Bose–Bose mixture on the zigzag chain at filling 1/2 + 1/2

Each site of the infinite zigzag chain (short bonds join i to i + 1, and long bonds i to i + 2) holds any number of bosons a and b, with n = n_a + n_b. A site has 2 short bonds and 2 long bonds.
H = −Σ_short K_ij − 0.1 Σ_long K_ij + Σ u_i, with K_ij = a_i†a_j + ¼b_i†b_j + h.c. and u = 4n_a(n_a − 1) + 4n_b(n_b − 1) + 12n_a n_b.
Bound e, the lowest energy per site at mean density ⟨n_a⟩ = 1/2 and ⟨n_b⟩ = 1/2.

Bounds and percentage ranges are rounded outwards (lower ends down, upper ends up). Gaps and other percentages come from the printed numbers.

Anderson's bound writes H as a sum of overlapping cluster Hamiltonians h, each at least its lowest level. A chemical potential handles the density: replacing u by v = u − 0.3n_a − 1.2n_b shifts e by −0.75. Each h conserves N = Σ n, so small N can be diagonalized (levels at or near the minimum are rounded down, to certified floors). For the tail of large N, h is bounded by a sum of one-site floors, since K_ij ≤ κ_i + κ_j with κ = n_a + ¼n_b, and minimizing over the composition gives u ≥ 4n² − 4n. Of the coefficients of n_a and n_b, the lower is used for n.
A short bond has h = −K₁₂ + (5/11)(v₁ + v₂). On |a, b⟩, |ab, 0⟩ (symmetrized) it is [−15/22, −5/4; −5/4, 105/22]. For N = 0…2 the lowest levels, with their (N_a, N_b), are 0, −1.136 (1, 0), −1.1585 (0, 2). For whole n the floor is (20/11)n² − (65/22)n ≥ 2n − 69/22 on each end, so h ≥ 2N − 69/11, which is at least −0.2728 from N = 3 on.
A long bond has 0.1 times the h of a short bond.
So e ≥ 0.75 − 1.1585 − 0.1159 ≥ −0.525.

For the star of bonds around a site, let h be 0.71u − 2.23n_a − 2.65n_b at the centre, plus the mean of 0.27u − 0.54n_a − 0.73n_b − K over its 2 short neighbours, plus the mean of 0.02u − 0.1K over its 2 long neighbours. For N = 0…8 the lowest levels, with their (N_a, N_b), are 0, −2.664 (0, 1), −3.073 (2, 0), −3.4175 (0, 3), −3.4184 (1, 3), −3.4184 (2, 3), −3.356 (6, 0), −3.276 (7, 0), −3.146 (8, 0), and none is below −2.988 from there to N = 14. For whole n the floor is 2.84n² − 6.17n ≥ 0.3n − 3.63 on the centre, 0.54n² − 1.31n ≥ 0.3n − 1.07 on each of 2 tips and 0.04n² − 0.09n ≥ 0.3n − 0.95 on each of 2 tips, so h ≥ 0.3N − 7.67, which is at least −3.17 from N = 15 on. The stars add up to H with u replaced by u − 2.77n_a − 3.38n_b, so e ≥ 3.075 − 3.4184 ≥ −0.344.

Trial states bound e from above. The best Gutzwiller product of one-site states that was found without phase separation has n = 1. On-site energy 0 and hopping 0 give e ≤ 0.000. Products of clusters of 2 sites, holding 1/2 of the short bonds, give −0.125. Matrix-product states of bond dimension 2, 4, 8 and 12 give −0.113, −0.272, −0.279 and −0.286. Separating the species, each at density 1, in a matrix-product state, gives 1/2 × (−0.550) + 1/2 × (−0.032), or e ≤ −0.291.

In the table, a cluster's bonds first have equal weights within a class, each with its share of its ends. Then each u, n_a, n_b and bond gets its own weight. The chemical potential is optimized for every entry. Sectors up to the listed N are certified one by one, on symmetric states, which hold the lowest level by Perron–Frobenius. A star's rim is the bonds among its tips. An asterisk means that the tail's floor is reached, so a higher N could do better. Gaps from the reweighted bounds to −0.291 are relative to T = 0.595, the size of the hopping energy in the phase-separated state.
clusters | sites | N ≤ | states in the largest sector | e ≥ (equal) | e ≥ (reweighted) | gap | seconds
bonds | 2, 2 | 18 | 50 | −0.524 | −0.524 | 39% | 1
pairs of adjacent bonds of one class | 3, 3 | 6 | 52 | −0.408 | −0.388 | 16% | 0.5
triangles | 3 | 6 | 52 | −0.397 | −0.388 | 16% | 0.2
two triangles on one bond | 4 | 8 | 617 | −0.356 | −0.337 | 7.7% | 2
stars | 5 | 14 | 29700 | −0.370 | −0.341* | 8.4% | 130
stars with their rims | 5 | 11 | 13260 | −0.339 | −0.316 | 4.2% | 36

Once averaged over the lattice's symmetries, a state has the same ⟨n⟩, ⟨u⟩ and ⟨K⟩ throughout each class, and reweighting exploits that. The optimum of the equally weighted stars with their rims has these uncertified averages:
part | averages | its best share of the class's u or K
α: 1 site of degree 4 | ⟨n⟩ = 1.00, ⟨u⟩ = 0.343 | 0.47
β: 2 sites of degree 3 | ⟨n⟩ = 1.00, ⟨u⟩ = 0.365 | 0.48
γ: 2 sites of degree 2 | ⟨n⟩ = 1.00, ⟨u⟩ = 0.270 | 0.05
2 short bonds α–β | ⟨K⟩ = 0.59 | 0.76
2 long bonds α–γ | ⟨K⟩ = 0.45 | 0.85
1 long bond β–β | ⟨K⟩ = 0.40 | 0.15
2 short bonds β–γ | ⟨K⟩ = 0.67 | 0.24
After reweighting, ⟨u⟩ = 0.347 on sites, ⟨K⟩ = 0.62 on short bonds and ⟨K⟩ = 0.47 on long bonds. Leaving the weights of n, of u or of the bonds unoptimized gives −0.328, −0.337 or −0.332. With all weights free, also making equivalent sites agree on every P(n) up to n = 4 adds nothing visible. At the reweighted optimum (−0.316) the 5-site cluster has N = 5 (other N have weight under 0.01). Thus −0.316 ≤ e ≤ −0.291, and the Gutzwiller bound is too high by 48% to 54% of T.

With the hopping scaled by s, using reweighted two triangles on one bond:
s | e ≥ | Gutzwiller e ≤
1/4 | −0.018 | 0.000
1/2 | −0.078 | 0.000
3/4 | −0.184 | 0.000
5/4 | −0.527 | −0.041
3/2 | −0.745 | −0.144
2 | −1.231 | −0.468
As e is concave in s, the true hopping energy at s = 1 is at least (−0.745 + 0.291)/0.5 = −0.908 and at most (−0.291 + 0.184)/0.25 = −0.428.